Bosons with frustrated hopping on the triangular lattice at fixed chemical potential: moment bootstrap

Each site of the infinite triangular lattice holds any number of bosons, n = b†b. A site has 6 neighbours.
H = Σ_⟨ij⟩ (b_i†b_j + h.c.) + 6 Σ n_i(n_i − 1).
Bound e, the lowest energy per site over all particle numbers.

Bounds and proved ranges are rounded outwards (lower ends down, upper ends up). Gaps come from the rounded bounds.

For a first lower bound, dropping (b_i + b_j)†(b_i + b_j) ≥ 0 from every bond leaves 6n(n − 1) − 6n on each site. For n = 0, 1, 2, … this convex function starts 0, −6, 0, 18, so e ≥ −6.

Trial states give the upper bounds −0.974 from a mean-field product with ⟨n⟩ = 0.60 and |⟨b⟩| = 0.64; −1.000 from a product of clusters of 3 sites.

The bootstrap works with the moments of a large periodic lattice's ground state, which stays a ground state when averaged over the space group, complex conjugation and the global phase. Let 1 be a neighbour of site 0, and average over the choices. Then
e = 6⟨b†²b²⟩ + 6⟨b₀†b₁⟩.
Minimizing this under constraints that the ground state obeys gives a lower bound. For any operators O, the matrix ⟨O†O′⟩ is positive (positivity), and ⟨[H, O]⟩ = 0 (stationarity). As no O can lower the energy, the matrix G(O, O′) = ½⟨O†[H, O′] + O′†[H, O]⟩ is positive too (stability). For example,
G(b, b) = −12⟨b†²b²⟩ − 6⟨b₀†b₁⟩
G(b†, b†) = 24⟨n⟩ + 12⟨b†²b²⟩ + 6⟨b₀†b₁⟩
G(n, n) = −6⟨b₀†b₁⟩
G(b², b²) = −12⟨b†²b²⟩ − 24⟨b†³b³⟩ − 12⟨b₀†²b₀b₁⟩
G(b†b², b†b²) = −12⟨b†²b²⟩ − 36⟨b†³b³⟩ − 12⟨b†⁴b⁴⟩ − 12⟨b₀†²b₀b₁⟩ − 6⟨b₀†³b₀²b₁⟩
G(b†², b†²) = 24 + 192⟨n⟩ + 156⟨b†²b²⟩ + 24⟨b†³b³⟩ + 24⟨b₀†b₁⟩ + 12⟨b₀†²b₀b₁⟩
G(b, b†b²) = −12⟨b†²b²⟩ − 12⟨b†³b³⟩ − 6⟨b₀†²b₀b₁⟩

The first rung is positivity for the operators 1, b₀², b₀³, and b, b† and n on site 0 and its 6 neighbours. Later rungs add stationarity and stability, which grow with the moments in use, and these groups of operators with their adjoints (not counting any that the first rung has):
hops (12 operators): b_i†b_j, n_j on bonds at site 0
far (24 operators): b within two steps
cubics (62 operators): b_i, n_i b_i, n_i b_j, b_i†b_j² on the hops' bonds
pairs (25 operators): b_i², b_i b_j there
quartics (37 operators): b_i†²b_i², b_i†²b_i b_j, n_i n_j there
integers: ⟨O†(n₀ − m)(n₀ − m − 1)O′⟩ is positive, for m = 0…3 and O of degree 2 or less
Each dual certificate is checked in interval arithmetic. Its residual is controlled by a priori bounds ⟨b†ᵏbᵏ⟩ ≤ 1.5, 0.75, 0.65, 0.60, … for k = 1, 2, …, which follow from G(bᵏ, bᵏ) ≥ 0.

Each row keeps the earlier constraints. Where there was a choice, the first column shows the gap that each candidate would leave, and the best was taken. Gaps to −1.000 are relative to the size of the best trial state's hopping energy, which is 1.26.
gap if added | added | moments | largest matrix | e ≥ | gap | seconds (other candidates excluded)
– | first rung | 9 | 8 | −3.001 | 159% | 0.04
– | stationarity and stability | 14 | 8 | −3.001 | 159% | 0.02
hops 91%, far 159%, cubics 41%, pairs 159%, quartics 159%, integers 159% | cubics | 65 | 38 | −1.518 | 41% | 0.07
hops 41%, far 38%, pairs 41%, quartics 41%, integers 39% | far | 92 | 50 | −1.485 | 38% | 0.1
hops 38%, pairs 37%, quartics 37%, integers 36% | integers | 131 | 50 | −1.450 | 36% | 0.2
hops 36%, pairs 35%, quartics 34% | quartics | 167 | 50 | −1.432 | 34% | 0.3
hops 31%, pairs 34% | hops | 527 | 57 | −1.393 | 31% | 2
– | pairs | 527 | 57 | −1.391 | 31% | 2
The last rung has 51 stationarity equations. Its gap is 74% without stability, 42% without cubics, 35% without far, 35%* without quartics, 34% without hops, 33% without integers and still 31% without stationarity or without pairs. An asterisk means that the solver stalled short of the optimum, and the entry is the best that was certified with those constraints or some of them.

Some optimal moments of the first and last rungs follow. They are uncertified, and quantities at an optimum use their unrounded values. Extremizing a moment on the last rung, with the energy held below the best trial state's, proves a range for it. A dash marks a first-rung moment that isn't in e.
moment | first rung | last rung | proved range
⟨n⟩ | 1.00 | 0.68 | 0.42 to 0.96
⟨b†²b²⟩ | 0.000 | 0.038 | 0.003 to 0.088
⟨b₀†b₁⟩ | −0.50 | −0.27 | −0.30 to −0.17
⟨n₀n₁⟩ | – | 0.43 | 0.09 to 0.91
⟨b†³b³⟩ | – | 0.003 | −0.001 to 0.012
At the last optimum, G(b, b†b²)² ≤ G(b, b) G(b†b², b†b²) reads 0.141² ≤ 1.16 × 0.182. The density is strictly between 0 and 1, which excludes a Mott insulator of integer filling. In all, −1.391 ≤ e ≤ −1.000. Fitted to the last rung's moments, the operator A ≈ b₀ + 1.48n₀b₀ + 0.42 Σ_j b_j − 0.094n₀ Σ_j b_j + 0.27 Σ_j n_j b_j has ⟨A†A⟩ = 0.0026 before rounding, against 0.68 for its first term alone, so its square is a nearly tight constraint.

With stationarity, stability, cubics, far and integers added, at other chemical potentials:
coefficient of Σ n | e ≥ | trial state's e | ⟨n⟩
−3 | −4.07 | −3.39 | 0.72 to 1.13
−6 | −7.19 | −6.40 | 0.89 to 1.36